# A lower bound on the energy of every unrestricted Hartree–Fock determinant with a given spin projection: the out-of-plane π electrons of the cation [CH2+]C=C=O with its C3–O bond stretched to 1.30 Å

The cation C₃H₃O⁺ (SMILES [CH2+]C=C=O, with its heavy atoms numbered from the left), with its C3–O bond stretched from 1.12 to 1.30 Å. Bond lengths in Å: C1–C2 1.35; C2–C3 1.37. We keep 4 electrons in 4 localized RHF/cc-pVDZ orbitals, and freeze the other 24. Filled in the mean field: 1 = π(C3–O), 2 = π(C1–C2–C3). Empty: 3 = π*(C1–C2), 4 = π*(C2–C3–O).

H = Σ h_pq E_pq + ½ Σ (pq|rs) (E_pq E_rs − δ_qr E_ps), where E_pq = a†_p↑ a_q↑ + a†_p↓ a_q↓. It is defined by these rounded integrals, in units of 10 millihartree, with h_pq = h_qp and (pq|rs) = (qp|rs) = (rs|pq). Any others are zero.
h11 = −189, h22 = −159, h33 = −115, h44 = −147, h12 = −8, h13 = −4, h14 = −4, h23 = 11, h24 = 7, h34 = −10
(11|11) = 65, (11|22) = 23, (11|33) = 18, (11|44) = 44, (22|22) = 44, (22|33) = 41, (22|44) = 35, (33|33) = 52, (33|44) = 26, (44|44) = 52
(12|12) = 1, (13|13) = 1, (14|14) = 11, (23|23) = 10, (24|24) = 7, (34|34) = 2
(11|12) = 2, (11|13) = 5, (11|14) = 13, (11|23) = −3, (11|24) = −6, (11|34) = 3, (22|12) = −1, (22|13) = −1, (22|14) = −6, (22|23) = −4, (22|24) = 5, (22|34) = −4, (33|12) = −3, (33|13) = −3, (33|14) = −4, (33|23) = 6, (33|24) = 6, (33|34) = −2, (44|12) = 3, (44|13) = 2, (44|14) = −3, (44|23) = −7, (44|24) = −7, (44|34) = 1
(12|14) = −1, (12|23) = −1, (12|24) = −2, (12|34) = 1, (13|14) = 2, (13|23) = −2, (14|23) = 1, (14|24) = 1, (14|34) = 1, (23|24) = −1, (23|34) = 3, (24|34) = −3

Proved bounds are rounded outwards, and the gaps between them come from the printed numbers. Means, estimates and other approximate numbers below are rounded one at a time, so a list of them can miss its exact total in the last digit, and one that shows as zero may just be small.

Let E be the lowest energy of any single determinant with two up and two down electrons, whose orbitals are real combinations of these and may differ between the spins. A self-consistent field calculation finds only a stationary point. The aim is to prove how far below it the global minimum can be.

## The energy as a quadratic polynomial

A determinant is described by a density matrix γ for each spin, which is symmetric, has γ² = γ, and has the number of electrons as its trace. The mean-field determinant |2200⟩ has the energy −497. If δ↑ and δ↓ are the changes in γ from it, and δ is their sum, the energy changes by exactly
Σ_σ tr F_σ δ_σ + ½ Σ (pq|rs) δ_pq δ_rs − ½ Σ_σ Σ (pr|qs) δ_σpq δ_σrs.
Its Fock matrix F_σpq = h_pq + Σ (pq|rs)(γ↑ + γ↓)_rs − Σ (pr|qs) γ_σrs is
for both spins: F11 = −79, F22 = −70, F33 = −8, F44 = −7, F12 = −7, F14 = −1, F23 = 1, F24 = 1, F34 = −13
The exchange term makes this polynomial non-convex. But we may add Σ_σ tr Λ_σ (γ_σ² − γ_σ) for any symmetric matrices Λ, as that is zero for every determinant. It adds tr Λ δ² to the quadratic part. If that makes it positive definite, completing the square gives a lower bound. We settle for the first such bound that comes within 2 millihartree of our upper bound, if one does.

## The natural multipliers

To cancel the linear terms among the filled orbitals and among the empty ones, take Λ = γ (μ − F) γ + (1 − γ)(F − μ)(1 − γ), where μ is free because the trace of δ_σ is zero. That leaves only the elements of F between filled and empty orbitals, which vanish at a stationary point. Choose μ to make the quadratic part as positive as possible:
for both spins, μ = −39: Λ11 = 40, Λ22 = 31, Λ33 = 31, Λ44 = 32, Λ12 = 7, Λ34 = −13

Two kinds of change are most likely to make the quadratic part negative, because they move the two spins oppositely and so cost no Coulomb energy. Let Δ = F_aa − F_ii, averaged over the spins that move. Rotating a filled orbital i towards an empty one a, with δ↑_ia = −δ↓_ia = x, gives 2x² (Δ − (ii|aa) − (ia|ia)). Moving occupation, with δ↑_aa = −δ↑_ii = −δ↓_aa = δ↓_ii = x, gives 2x² (Δ − ½ (ii|ii) − ½ (aa|aa) + (ia|ia)).

| i → a | Δ | bracket for rotating | bracket for moving occupation |
| --- | --- | --- | --- |
| 1 → 3 | 71 | 52 | 13.5 |
| 1 → 4 | 72 | 17 | 24.5 |
| 2 → 3 | 62 | 11 | 24 |
| 2 → 4 | 63 | 21 | 22 |

Here the quadratic part isn't positive. Its lowest eigenvalue, for tr δ↑² + tr δ↓² = 1, is about −5.5. For example, with the nonzero elements
δ↑11 = −1, δ↑33 = 1, δ↑13 = −1, δ↑14 = −1, δ↑23 = 1, δ↑24 = 1, δ↓11 = 1, δ↓33 = −1, δ↓13 = 1, δ↓14 = 1, δ↓23 = −1, δ↓24 = −1
it is −47. Either there is a lower determinant, or these multipliers are too weak to show that there isn't.

## A lower determinant

Going downhill numerically from 40 random starts, and keeping the lowest result, leads to these orbitals, as unnormalized combinations of orbitals 1 to 4:
for both spins: (1, 0, 0, 0.02) and (0, 1, −0.03, −0.03)
Its occupations are about (2.00, 2.00, 0.00, 0.00), and its mean of S² is about 0.00. Evaluating its energy exactly gives E ≤ −497.15, which is about 0.15 below the mean field.

Its Fock matrix, which the working uses unrounded, has these elements, apart from any that round to zero:
for both spins: F11 = −77.4, F22 = −70.4, F33 = −9.3, F44 = −6.1, F12 = −6.9, F13 = 0.2, F14 = −1.3, F23 = 1.4, F24 = 1.4, F34 = −13

With the same rule for Λ about this determinant, the best choice is μ = −39 for both spins.

The quadratic part's lowest eigenvalue is then about −6.3, which isn't enough.

## Using the limits on the occupations

So far nothing says directly that each occupation lies between 0 and 1. The term (pp|pp) δ↑_pp δ↓_pp can then be negative even for a filled or an empty orbital, by taking one spin's occupation outside that range. But γ↑_pp γ↓_pp and (1 − γ↑_pp)(1 − γ↓_pp) are nonnegative, so we may subtract multiples of them, which cancels part of that term. Tuning for the most positive quadratic part, with a penalty on large multiples, and then rounding, subtract
65(1 − γ↑11)(1 − γ↓11) + 9(1 − γ↑22)(1 − γ↓22) + 44 γ↑33 γ↓33

With the same rule for Λ about this determinant, the best choice is μ = −43 for both spins.

The quadratic part's lowest eigenvalue is then about −1.4, which isn't enough.

## Tuning all the multipliers

Large enough multipliers always make the quadratic part positive, but they leave a linear term, and completing the square then costs something. Tuning all the multipliers numerically for the best bound, with a safety margin so that the quadratic part stays positive when they are rounded, gives
for both spins: Λ11 = 33.3, Λ22 = 28.3, Λ33 = 35, Λ44 = 38.9, Λ12 = 5.5, Λ13 = −0.5, Λ14 = 1.9, Λ23 = −0.1, Λ24 = 0.1, Λ34 = −11.7
and, in place of any earlier ones, the nonnegative products to subtract are 57.6(1 − γ↑11)(1 − γ↓11) + 23.9 γ↑33 γ↓33.

An exact Cholesky factorization shows that the quadratic part is positive definite on traceless δ↑ and δ↓. Its lowest eigenvalue, for tr δ↑² + tr δ↓² = 1, is about 0.16. Completing the square on the linear terms that remain puts the polynomial's minimum at most 0.47 below −497.15, so E ≥ −497.62.

That leaves room for a lower determinant, so we try 260 more random starts, but they do no better than the first 40.

## What correlation adds

Let E′ be the lowest energy of any state of 4 electrons.

H is small enough to diagonalize numerically, so we use the ground state and its energy to choose a short trial state, allowing up to six configurations and 20 determinants in all. For an upper bound, mix these configurations, where |02↑↓⟩ means a†_2↑ a†_2↓ a†_3↑ a†_4↓ acting on the vacuum, and so on:
φ1 = |2200⟩
φ2 = |2020⟩
φ3 = |0202⟩
φ4 = |2002⟩
φ5 = |02↑↓⟩ − |02↓↑⟩
φ6 = |↑↓20⟩ − |↓↑20⟩
The determinant |2200⟩ has the energy −2·189 − 2·159 + 65 + 44 + 4·23 − 2·1 = −497. By the Slater–Condon rules, the lower triangle of ⟨φi|H + 497|φj⟩ is
φ1: 0
φ2: 10, 76
φ3: 11, 0, 107
φ4: 7, 2, 1, 96
φ5: 4, 0, −32, 0, 248
φ6: 4, −20, 0, 0, 2, 204
Take ψ′ = 50 φ1 − 7 φ2 − 5 φ3 − 3 φ4 − φ5 − 2 φ6. Then ⟨ψ′|H + 497|ψ′⟩ = −8231 and ⟨ψ′|ψ′⟩ = 2593, so E′ ≤ −497 − 8231/2593 ≤ −500.17.

So no such determinant comes within 2.55 of the true energy.

## Result

So −497.62 ≤ E ≤ −497.15 is proved for this Hamiltonian. No such determinant is more than 0.47 below the one that was found.

# The same method for the π electrons of the cation [CH2+]C=C=O with its C3–O bond stretched to 1.90 Å

The cation C₃H₃O⁺ (SMILES [CH2+]C=C=O, with its heavy atoms numbered from the left), with its C3–O bond stretched from 1.12 to 1.90 Å. Bond lengths in Å: C1–C2 1.35; C2–C3 1.37. We keep 4 electrons in 4 localized RHF/cc-pVDZ orbitals, and freeze the other 24. Filled in the mean field: 1 = p(O), 2 = π(C1–C2–C3). Empty: 3 = π*(C1–C2), 4 = π*(C2–C3).

H = Σ h_pq E_pq + ½ Σ (pq|rs) (E_pq E_rs − δ_qr E_ps), where E_pq = a†_p↑ a_q↑ + a†_p↓ a_q↓. It is defined by these rounded integrals, in units of 10 millihartree, with h_pq = h_qp and (pq|rs) = (qp|rs) = (rs|pq). Any others are zero.
h11 = −180, h22 = −150, h33 = −107, h44 = −130, h12 = −2, h13 = −2, h14 = −4, h23 = 9, h24 = 4, h34 = −9
(11|11) = 77, (11|22) = 17, (11|33) = 14, (11|44) = 26, (22|22) = 43, (22|33) = 39, (22|44) = 39, (33|33) = 53, (33|44) = 28, (44|44) = 52
(14|14) = 2, (23|23) = 9, (24|24) = 9, (34|34) = 2
(11|13) = 3, (11|14) = 9, (11|23) = −2, (11|24) = −4, (11|34) = 1, (22|13) = −1, (22|14) = −3, (22|23) = −4, (22|24) = 4, (22|34) = −3, (33|12) = −1, (33|13) = −2, (33|14) = −2, (33|23) = 7, (33|24) = 7, (33|34) = −1, (44|12) = 1, (44|14) = −3, (44|23) = −7, (44|24) = −7
(12|24) = −1, (13|23) = −1, (14|23) = 1, (14|24) = 1, (23|34) = 3, (24|34) = −3

Let E be the lowest energy of any single determinant with two up and two down electrons, whose orbitals are real combinations of these and may differ between the spins.

## The energy as a quadratic polynomial

The mean-field determinant |2200⟩ has the energy −472.
Its Fock matrix F_σpq = h_pq + Σ (pq|rs)(γ↑ + γ↓)_rs − Σ (pr|qs) γ_σrs is
for both spins: F11 = −69, F22 = −73, F33 = −10, F44 = −11, F12 = −2, F13 = −1, F23 = 1, F34 = −13

## The natural multipliers

Choose μ to make the quadratic part as positive as possible:
for both spins, μ = −33: Λ11 = 36, Λ22 = 40, Λ33 = 23, Λ44 = 22, Λ12 = 2, Λ34 = −13

| i → a | Δ | bracket for rotating | bracket for moving occupation |
| --- | --- | --- | --- |
| 1 → 3 | 59 | 45 | −6 |
| 1 → 4 | 58 | 30 | −4.5 |
| 2 → 3 | 63 | 15 | 24 |
| 2 → 4 | 62 | 14 | 23.5 |

Here the quadratic part isn't positive. Its lowest eigenvalue, for tr δ↑² + tr δ↓² = 1, is about −9.4. For example, with the nonzero elements
δ↑11 = 1, δ↑33 = 1, δ↑44 = −2, δ↑24 = 1, δ↑34 = −1, δ↓11 = −1, δ↓33 = −1, δ↓44 = 2, δ↓24 = −1, δ↓34 = 1
it is −134. Either there is a lower determinant, or these multipliers are too weak to show that there isn't.

Going downhill numerically from 40 random starts finds nothing that is even a millihartree lower.

## Using the limits on the occupations

Tuning for the most positive quadratic part, with a penalty on large multiples, and then rounding, subtract
39(1 − γ↑11)(1 − γ↓11) + 50 γ↑33 γ↓33 + 49 γ↑44 γ↓44

Use the same rule for Λ. Choose μ to make the quadratic part as positive as possible, and round:
for both spins, μ = −46: Λ11 = 23, Λ22 = 27, Λ33 = 36, Λ44 = 35, Λ12 = 2, Λ34 = −13

An exact Cholesky factorization shows that the quadratic part is positive definite on traceless δ↑ and δ↓. Its lowest eigenvalue, for tr δ↑² + tr δ↓² = 1, is about 0.29. Completing the square on the linear terms that remain puts the polynomial's minimum at most 0.31 below −472, so E ≥ −472.31.

## Tuning all the multipliers

Tuning all the multipliers numerically for the best bound, with a safety margin so that the quadratic part stays positive when they are rounded, gives
for both spins: Λ11 = 22.8, Λ22 = 27.4, Λ33 = 35.2, Λ44 = 35.2, Λ12 = 1.9, Λ34 = −13
and, in place of any earlier ones, the nonnegative products to subtract are 40.5(1 − γ↑11)(1 − γ↓11) + 37.3 γ↑33 γ↓33 + 35.9 γ↑44 γ↓44.

An exact Cholesky factorization shows that the quadratic part is positive definite on traceless δ↑ and δ↓. Its lowest eigenvalue, for tr δ↑² + tr δ↓² = 1, is about 0.19. Completing the square on the linear terms that remain puts the polynomial's minimum at most 0.1 below −472, so E ≥ −472.10.

## What correlation adds

Let E′ be the lowest energy of any state of 4 electrons.

H is small enough to diagonalize numerically, so we use the ground state and its energy to choose a short trial state, allowing up to six configurations and 20 determinants in all. For an upper bound, mix these configurations, where |20↑↓⟩ means a†_1↑ a†_1↓ a†_3↑ a†_4↓ acting on the vacuum, and so on:
φ1 = |2200⟩
φ2 = |2002⟩
φ3 = |2020⟩
φ4 = |20↑↓⟩ − |20↓↑⟩
The determinant |2200⟩ has the energy −2·180 − 2·150 + 77 + 43 + 4·17 = −472. By the Slater–Condon rules, the lower triangle of ⟨φi|H + 472|φj⟩ is
φ1: 0
φ2: 9, 81
φ3: 9, 2, 84
φ4: 0, −14, −16, 120
Take ψ′ = 50 φ1 − 6 φ2 − 5 φ3 − φ4. Then ⟨ψ′|H + 472|ψ′⟩ = −4972 and ⟨ψ′|ψ′⟩ = 2563, so E′ ≤ −472 − 4972/2563 ≤ −473.93.

So no such determinant comes within 1.83 of the true energy.

## Result

So −472.10 ≤ E ≤ −472.00 is proved for this Hamiltonian. No such determinant is more than 0.10 below the mean-field one.

# The same method for the π electrons of the cation [CH2+]C=C=O with its C3–O bond stretched to 2.80 Å

The cation C₃H₃O⁺ (SMILES [CH2+]C=C=O, with its heavy atoms numbered from the left), with its C3–O bond stretched from 1.12 to 2.80 Å. Bond lengths in Å: C1–C2 1.35; C2–C3 1.37. We keep 4 electrons in 4 localized RHF/cc-pVDZ orbitals, and freeze the other 24. Filled in the mean field: 1 = p(O), 2 = π(C1–C2–C3). Empty: 3 = π*(C1–C2), 4 = π*(C2–C3).

H = Σ h_pq E_pq + ½ Σ (pq|rs) (E_pq E_rs − δ_qr E_ps), where E_pq = a†_p↑ a_q↑ + a†_p↓ a_q↓. It is defined by these rounded integrals, in units of 10 millihartree, with h_pq = h_qp and (pq|rs) = (qp|rs) = (rs|pq). Any others are zero.
h11 = −175, h22 = −140, h33 = −100, h44 = −113, h14 = −1, h23 = 7, h34 = −8
(11|11) = 80, (11|22) = 13, (11|33) = 11, (11|44) = 17, (22|22) = 43, (22|33) = 39, (22|44) = 39, (33|33) = 53, (33|44) = 28, (44|44) = 53
(23|23) = 9, (24|24) = 9, (34|34) = 2
(11|14) = 2, (11|23) = −1, (11|24) = −2, (22|23) = −4, (22|24) = 4, (22|34) = −3, (33|23) = 7, (33|24) = 7, (33|34) = −1, (44|14) = −1, (44|23) = −7, (44|24) = −7, (44|34) = −1
(23|34) = 3, (24|34) = −3

Let E be the lowest energy of any single determinant with two up and two down electrons, whose orbitals are real combinations of these and may differ between the spins.

## The energy as a quadratic polynomial

The mean-field determinant |2200⟩ has the energy −455.
Its Fock matrix F_σpq = h_pq + Σ (pq|rs)(γ↑ + γ↓)_rs − Σ (pr|qs) γ_σrs is
for both spins: F11 = −69, F22 = −71, F33 = −9, F44 = −10, F14 = 1, F23 = 1, F34 = −14

## The natural multipliers

Choose μ to make the quadratic part as positive as possible:
for both spins, μ = −34: Λ11 = 35, Λ22 = 37, Λ33 = 25, Λ44 = 24, Λ34 = −14

| i → a | Δ | bracket for rotating | bracket for moving occupation |
| --- | --- | --- | --- |
| 1 → 3 | 60 | 49 | −6.5 |
| 1 → 4 | 59 | 42 | −7.5 |
| 2 → 3 | 62 | 14 | 23 |
| 2 → 4 | 61 | 13 | 22 |

Here the quadratic part isn't positive. Its lowest eigenvalue, for tr δ↑² + tr δ↓² = 1, is about −8.7. For example, with the nonzero elements
δ↑11 = 1, δ↑33 = 1, δ↑44 = −2, δ↑24 = 1, δ↑34 = −1, δ↓11 = −1, δ↓33 = −1, δ↓44 = 2, δ↓24 = −1, δ↓34 = 1
it is −121. Either there is a lower determinant, or these multipliers are too weak to show that there isn't.

Going downhill numerically from 40 random starts finds nothing that is even a millihartree lower.

## Using the limits on the occupations

Tuning for the most positive quadratic part, with a penalty on large multiples, and then rounding, subtract
75(1 − γ↑11)(1 − γ↓11) + 12(1 − γ↑22)(1 − γ↓22) + 8 γ↑33 γ↓33 + 25 γ↑44 γ↓44

With the same rule for Λ about this determinant, the best choice is μ = −60 for both spins.

The quadratic part's lowest eigenvalue is then about −0.26, which isn't enough.

## Tuning all the multipliers

Tuning all the multipliers numerically for the best bound, with a safety margin so that the quadratic part stays positive when they are rounded, gives
for both spins: Λ11 = 9, Λ22 = 10.8, Λ33 = 50.7, Λ44 = 50.5, Λ12 = 0.1, Λ34 = −13.9
and, in place of any earlier ones, the nonnegative products to subtract are 92.8(1 − γ↑11)(1 − γ↓11) + 3.6(1 − γ↑22)(1 − γ↓22) + 39.6 γ↑33 γ↓33 + 41.4 γ↑44 γ↓44.

An exact Cholesky factorization shows that the quadratic part is positive definite on traceless δ↑ and δ↓. Its lowest eigenvalue, for tr δ↑² + tr δ↓² = 1, is about 0.14. Completing the square on the linear terms that remain puts the polynomial's minimum at most 0.11 below −455, so E ≥ −455.11.

## What correlation adds

Let E′ be the lowest energy of any state of 4 electrons.

H is small enough to diagonalize numerically, so we use the ground state and its energy to choose a short trial state, allowing up to six configurations and 20 determinants in all. For an upper bound, mix these configurations, where |20↑↓⟩ means a†_1↑ a†_1↓ a†_3↑ a†_4↓ acting on the vacuum, and so on:
φ1 = |2200⟩
φ2 = |2002⟩
φ3 = |2020⟩
φ4 = |20↑↓⟩ − |20↓↑⟩
The determinant |2200⟩ has the energy −2·175 − 2·140 + 80 + 43 + 4·13 = −455. By the Slater–Condon rules, the lower triangle of ⟨φi|H + 455|φj⟩ is
φ1: 0
φ2: 9, 80
φ3: 9, 2, 82
φ4: 0, −18, −18, 116
Take ψ′ = 50 φ1 − 6 φ2 − 6 φ3 − 2 φ4. Then ⟨ψ′|H + 455|ψ′⟩ = −5224 and ⟨ψ′|ψ′⟩ = 2580, so E′ ≤ −455 − 5224/2580 ≤ −457.02.

So no such determinant comes within 1.91 of the true energy.

## Result

So −455.11 ≤ E ≤ −455.00 is proved for this Hamiltonian. No such determinant is more than 0.11 below the mean-field one.